Bose–Bose mixture on the honeycomb lattice at filling 1 + 1

Each site of the infinite honeycomb lattice holds any number of bosons a and b, with n = n_a + n_b. A site has 3 neighbours.
H = −Σ_⟨ij⟩ K_ij + Σ u_i, with K_ij = a_i†a_j + b_i†b_j + h.c. and u = n_a(n_a − 1) + n_b(n_b − 1) + ½n_a n_b.
Bound e, the lowest energy per site at mean density ⟨n_a⟩ = 1 and ⟨n_b⟩ = 1.

Bounds and percentage ranges are rounded outwards (lower ends down, upper ends up). Gaps and other percentages come from the printed numbers.

Anderson's bound writes H as a sum of overlapping cluster Hamiltonians h, each at least its lowest level. A chemical potential handles the density: replacing u by v = u + n shifts e by 2. Each h conserves N = Σ n, so small N can be diagonalized (levels at or near the minimum are rounded down, to certified floors). For the tail of large N, h is bounded by a sum of one-site floors, since ±K_ij ≤ n_i + n_j, and minimizing over the composition gives u ≥ (5/8)n² − n. Of the coefficients of n_a and n_b, the lower is used for n.
A bond has h = −K₁₂ + (1/3)(v₁ + v₂). On |ab, ab⟩, |a², b²⟩, |ab², a⟩, |a²b, b⟩, |a²b², 0⟩ (symmetrized) it is [5/3, 0, −2, −2, 0; 0, 8/3, −√2, −√2, 0; −2, −√2, 7/3, 0, −√2; −2, −√2, 0, 7/3, −√2; 0, 0, −√2, −√2, 10/3]. For N = 0…7 the lowest levels, with their (N_a, N_b), are 0, −0.667 (1, 0), −1.252 (1, 1), −1.53 (2, 1), −1.726 (2, 2), −1.603 (3, 2), −1.397 (3, 3), −0.869 (4, 3). For whole n the floor is (5/24)n² − n ≥ 0.6n − 46/15 on each end, so h ≥ 0.6N − 92/15, which is at least −1.3334 from N = 8 on. So e ≥ −2 + 3/2 × (−1.726) ≥ −4.589.

For the star of bonds around a site, let h be 0.61u + 0.36n at the centre, plus the mean of 0.39u + 0.79n_a + 0.78n_b − 1.5K over its 3 neighbours. For N = 0…11 the lowest levels, with their (N_a, N_b), are 0, −0.557 (0, 1), −1.046 (1, 1), −1.351 (1, 2), −1.623 (2, 2), −1.777 (2, 3), −1.903 (3, 3), −1.931 (3, 4), −1.9333 (4, 4), −1.845 (4, 5), −1.732 (5, 5), −1.532 (5, 6), and none is below −1.308 from there to N = 16. For whole n the floor is 0.38125n² − 1.75n ≥ 0.3n − 2.71875 on the centre and 0.08125n² − 0.37n ≥ 0.3n − 1.38 on each of 3 tips, so h ≥ 0.3N − 6.85875, which is at least −1.7588 from N = 17 on. The stars add up to H with u replaced by u + 1.15n_a + 1.14n_b, so e ≥ −2.29 − 1.9333 ≥ −4.224.

Trial states bound e from above. The best Gutzwiller product of one-site states that was found has probabilities P(0), P(1), … ≈ 0.074, 0.270, 0.349, 0.216, 0.074, 0.015, 0.002, <0.001, … with |⟨a⟩| = 0.98 and |⟨b⟩| = 0.98. From its unrounded amplitudes, on-site energy 1.8308 and hopping −5.7355 give e ≤ −3.904. Products of clusters of 2 sites, holding 1/3 of the bonds, give −3.925.

In the table, a cluster's bonds first have equal weights within a class, each with its share of its ends. Then each u, n_a, n_b and bond gets its own weight. The chemical potential is optimized for every entry. Sectors up to the listed N are certified one by one, on symmetric states, which hold the lowest level by Perron–Frobenius. Gaps from the reweighted bounds to −3.925 are relative to T = 5.73, the size of the hopping energy in the cluster product.
clusters | sites | N ≤ | states in the largest sector | e ≥ (equal) | e ≥ (reweighted) | gap | seconds
bonds | 2 | 18 | 50 | −4.589 | −4.589 | 12% | 0.7
pairs of adjacent bonds | 3 | 13 | 512 | −4.348 | −4.340 | 7.2% | 2
stars | 4 | 16 | 4853 | −4.230 | −4.224 | 5.2% | 6

Once averaged over the lattice's symmetries, a state has the same ⟨n⟩, ⟨u⟩ and ⟨K⟩ throughout each class, and reweighting exploits that. The optimum of the equally weighted stars has these uncertified averages:
part | averages | its best share of the class's u or K
α: 1 site of degree 3 | ⟨n⟩ = 2.00, ⟨u⟩ = 1.65 | 0.61
β: 3 sites of degree 1 | ⟨n⟩ = 2.00, ⟨u⟩ = 1.54 | 0.39
3 bonds α–β | ⟨K⟩ = 3.88 | 1.00
After reweighting, ⟨u⟩ = 1.61 on sites and ⟨K⟩ = 3.89 on bonds. Leaving the weights of n or of u unoptimized gives −4.227 or −4.230. With all weights free, also making equivalent sites agree on every P(n) up to n = 5 adds nothing visible. At the reweighted optimum (−4.224) the 4-site cluster has N = 8, and P(n) ≈ 0.057, 0.262, 0.383, 0.227, 0.062, 0.008 and 0.001 for all higher n on a site of degree 3, against 0.072, 0.270, 0.353, 0.217, 0.072, 0.014, 0.002, <0.001, … in the cluster product. Thus −4.224 ≤ e ≤ −3.925, and the Gutzwiller bound is too high by 0.36% to 5.6% of T.

With the hopping scaled by s, using reweighted pairs of adjacent bonds:
s | e ≥ | Gutzwiller e ≤
1/4 | −0.156 | 0.111
1/2 | −1.464 | −1.116
3/4 | −2.885 | −2.485
5/4 | −5.810 | −5.348
3/2 | −7.290 | −6.806
2 | −10.263 | −9.749
As e is concave in s, the true hopping energy at s = 1 is at least (−10.263 + 3.925)/1 = −6.338 and at most (−3.925 + 0.156)/0.75 < −5.025.